Traces of powers of H for a Kitaev–Γ model on an open chain of three sites

Each site has a spin ½ with Pauli matrices X, Y, Z, and a string is a product of these. From symmetries and four moments of the spectrum, bound the lowest eigenvalue E₀ of
  (a) H = −3X₁X₂ − 3Z₂Z₃ − Y₁Z₂ − Z₁Y₂ − X₂Y₃ − Y₂X₃
  (b) H = 4Z₁Z₂ + 4X₂X₃ − X₁Y₂ − Y₁X₂ − Y₂Z₃ − Z₂Y₃
  (c) H = −3Z₁Z₂ − 2X₂X₃ + 2X₁Y₂ + 2Y₁X₂ + Y₂Z₃ + Z₂Y₃

Bounds are rounded outwards (lower ones down, upper ones up). Percentages come from the rounded numbers as printed.

(a) Let τ be the trace divided by 8, which picks out the constant term. Then τ(H) = 0 and τ(H²) = 9 + 9 + 1 + 1 + 1 + 1 = 22. The commuting pairs give
  2(−3X₁X₂)(−Y₁Z₂) = 6Z₁Y₂
  2(−3X₁X₂)(−Z₁Y₂) = 6Y₁Z₂
  2(−3X₁X₂)(−X₂Y₃) = 6X₁Y₃
  2(−3Z₂Z₃)(−Y₁Z₂) = 6Y₁Z₃
  2(−3Z₂Z₃)(−X₂Y₃) = 6Y₂X₃
  2(−3Z₂Z₃)(−Y₂X₃) = 6X₂Y₃
  2(−Y₁Z₂)(−Z₁Y₂) = 2X₁X₂
  2(−Z₁Y₂)(−Y₂X₃) = 2Z₁X₃
  2(−X₂Y₃)(−Y₂X₃) = 2Z₂Z₃
so H² = 22 + 6Z₁Y₂ + 6Y₁Z₂ + 6X₁Y₃ + 6Y₁Z₃ + 6Y₂X₃ + 6X₂Y₃ + 2X₁X₂ + 2Z₁X₃ + 2Z₂Z₃. Pairing equal strings, τ(H³) = −3·2 − 3·2 − 6 − 6 − 6 − 6 = −36 and τ(H⁴) = 22² + 6² + 6² + 6² + 6² + 6² + 6² + 2² + 2² + 2² = 712.

By Samuelson's inequality, a value taken by a fraction w of a list is within √(variance·(1/w − 1)) of its mean. With w = 1/8, E₀ ≥ −√(22·7) = −√154 ≥ −12.4097. But Y₁Z₂Z₃ and X₁X₂Y₃ commute with H and anticommute with each other, so every level is at least double. Then w = 1/4 and E₀ ≥ −√66 ≥ −8.1241.

The same inequality holds for the spectrum of (H − 3/2)². For (H − a)², the mean is τ(H²) + a² and the variance is τ(H⁴) − τ(H²)² − 4aτ(H³) + 4a²τ(H²). Here the mean is 22 + 9/4 = 97/4 and the variance is 712 − 484 + 216 + 198 = 642. So (E₀ − 3/2)² ≤ 97/4 + √(642·3) = 97/4 + 3√214, and E₀ ≥ −6.7545.

The best mixed state proportional to (H − b)² has as its energy the lower root of τ(H²)x² − τ(H³)x − τ(H²)². From 22x² + 36x − 484 = 0, E₀ ≤ −5.5794. To do better, take the state (unnormalized, with Z = 1 on ↑):
  7|↑↑↑⟩ + |↑↑↓⟩ + 2i|↑↓↑⟩ + 6i|↑↓↓⟩ + 4i|↓↑↑⟩ + 2i|↓↑↓⟩ + 3|↓↓↑⟩ + |↓↓↓⟩ on sites 1, 2 and 3, with ⟨X₁X₂⟩ = ⟨Y₁Z₂⟩ = ⟨X₂Y₃⟩ = ⟨Z₂Z₃⟩ = 7/10, ⟨Z₁Y₂⟩ = ⟨Y₂X₃⟩ = 17/30
This gives ⟨H⟩ = −3·(7/10) − 3·(7/10) − 7/10 − 17/30 − 7/10 − 17/30 = −101/15 ≤ −6.7333.

Hence −6.7545 ≤ E₀ ≤ −6.7333, a gap of 0.31% of the trial energy's depth below the spectrum's mean (at 0). Numerically (uncertified) E₀ ≈ −6.7446, so the upper bound has 53% of the slack.

(b) Here τ(H²) = 16 + 16 + 1 + 1 + 1 + 1 = 36. The commuting pairs give
  2(4Z₁Z₂)(−X₁Y₂) = −8Y₁X₂
  2(4Z₁Z₂)(−Y₁X₂) = −8X₁Y₂
  2(4Z₁Z₂)(−Z₂Y₃) = −8Z₁Y₃
  2(4X₂X₃)(−Y₁X₂) = −8Y₁X₃
  2(4X₂X₃)(−Y₂Z₃) = −8Z₂Y₃
  2(4X₂X₃)(−Z₂Y₃) = −8Y₂Z₃
  2(−X₁Y₂)(−Y₁X₂) = 2Z₁Z₂
  2(−X₁Y₂)(−Y₂Z₃) = 2X₁Z₃
  2(−Y₂Z₃)(−Z₂Y₃) = 2X₂X₃
so H² = 36 − 8Y₁X₂ − 8X₁Y₂ − 8Z₁Y₃ − 8Y₁X₃ − 8Z₂Y₃ − 8Y₂Z₃ + 2Z₁Z₂ + 2X₁Z₃ + 2X₂X₃. Pairing equal strings, τ(H³) = 4·2 + 4·2 + 8 + 8 + 8 + 8 = 48 and τ(H⁴) = 36² + 8² + 8² + 8² + 8² + 8² + 8² + 2² + 2² + 2² = 1692.

With w = 1/8, E₀ ≥ −√(36·7) = −6√7 ≥ −15.8746. But Y₁X₂X₃ and Z₁Z₂Y₃ commute with H and anticommute with each other, so every level is at least double. Then w = 1/4 and E₀ ≥ −6√3 ≥ −10.3924.

The same inequality holds for the spectrum of (H − 2)². Here the mean is 36 + 4 = 40 and the variance is 1692 − 1296 − 384 + 576 = 588. So (E₀ − 2)² ≤ 40 + √(588·3) = 82, and E₀ ≥ 2 − √82 ≥ −7.0554.

From 36x² − 48x − 1296 = 0, E₀ ≤ 2/3 − 2√82/3 ≤ −5.3702. To do better, take the state:
  3|↑↑↑⟩ + (1 + 2i)|↑↑↓⟩ + (−2 − 6i)|↑↓↑⟩ − 7|↑↓↓⟩ + (1 − 3i)|↓↑↑⟩ + (3 − 4i)|↓↑↓⟩ + (−1 + 2i)|↓↓↑⟩ + (−1 + i)|↓↓↓⟩ on sites 1, 2 and 3, with ⟨X₁Y₂⟩ = −62/145, ⟨Y₁X₂⟩ = 98/145, ⟨Z₁Z₂⟩ = −103/145, ⟨X₂X₃⟩ = −20/29, ⟨Y₂Z₃⟩ = −64/145, ⟨Z₂Y₃⟩ = 104/145
This gives ⟨H⟩ = 4·(−103/145) + 4·(−20/29) + 62/145 − 98/145 + 64/145 − 104/145 = −888/145 ≤ −6.1241.

Hence −7.0554 ≤ E₀ ≤ −6.1241, a gap of 15% of the trial energy's depth below the spectrum's mean (at 0). Numerically E₀ ≈ −6.1414, so the lower bound has 98% of the slack.

(c) Here τ(H²) = 9 + 4 + 4 + 4 + 1 + 1 = 23. The commuting pairs give
  2(−3Z₁Z₂)(2X₁Y₂) = −12Y₁X₂
  2(−3Z₁Z₂)(2Y₁X₂) = −12X₁Y₂
  2(−3Z₁Z₂)(Z₂Y₃) = −6Z₁Y₃
  2(−2X₂X₃)(2Y₁X₂) = −8Y₁X₃
  2(−2X₂X₃)(Y₂Z₃) = −4Z₂Y₃
  2(−2X₂X₃)(Z₂Y₃) = −4Y₂Z₃
  2(2X₁Y₂)(2Y₁X₂) = 8Z₁Z₂
  2(2X₁Y₂)(Y₂Z₃) = 4X₁Z₃
  2(Y₂Z₃)(Z₂Y₃) = 2X₂X₃
so H² = 23 − 12Y₁X₂ − 12X₁Y₂ − 6Z₁Y₃ − 8Y₁X₃ − 4Z₂Y₃ − 4Y₂Z₃ + 8Z₁Z₂ + 4X₁Z₃ + 2X₂X₃. Pairing equal strings, τ(H³) = −3·8 − 2·2 + 2·(−12) + 2·(−12) − 4 − 4 = −84 and τ(H⁴) = 23² + 12² + 12² + 6² + 8² + 4² + 4² + 8² + 4² + 2² = 1033.

With w = 1/8, E₀ ≥ −√(23·7) = −√161 ≥ −12.6886. Again every level is at least double. Then w = 1/4 and E₀ ≥ −√69 ≥ −8.3067.

The same inequality holds for the spectrum of (H − 2)². Here the mean is 23 + 4 = 27 and the variance is 1033 − 529 + 672 + 368 = 1544. So (E₀ − 2)² ≤ 27 + √(1544·3) = 27 + 2√1158, and E₀ ≥ −7.7499.

From 23x² + 84x − 529 = 0, E₀ ≤ −6.9578. To do better, start from the uniform mixture with Y₁X₂ = −1, Z₁Z₂ = 1. With c = cos θ and s = sin θ, U = exp(iθG/2) has U†PU = cP + i·sPG if P anticommutes with G. Apply U in turn for
  G = Z₁Y₂X₃, c₁ = 12/13, s₁ = −5/13
  G = Y₁Y₂Y₃, c₂ = 12/13, s₂ = 5/13
  G = Z₁X₂Z₃, c₃ = 40/41, s₃ = −9/41
Only products of the fixed strings have nonzero means in the starting state, so ⟨Z₁Z₂⟩ = c₁c₃ − s₁s₂s₃ = 6015/6929, ⟨X₂X₃⟩ = −s₁c₃ − c₁s₂s₃ = 3140/6929, ⟨X₁Y₂⟩ = −c₁c₂ = −144/169, ⟨Y₁X₂⟩ = −c₂c₃ = −480/533, ⟨Y₂Z₃⟩ = s₁s₂c₃ + c₁s₃ = −2404/6929, ⟨Z₂Y₃⟩ = −s₂ = −5/13. This gives ⟨H⟩ = −3·(6015/6929) − 2·(3140/6929) + 2·(−144/169) + 2·(−480/533) − 2404/6929 − 5/13 ≤ −7.7474.

Hence −7.7499 ≤ E₀ ≤ −7.7474, a gap of 0.032% of the trial energy's depth below the spectrum's mean (at 0). Numerically E₀ ≈ −7.74843, so the lower bound has 59% of the slack.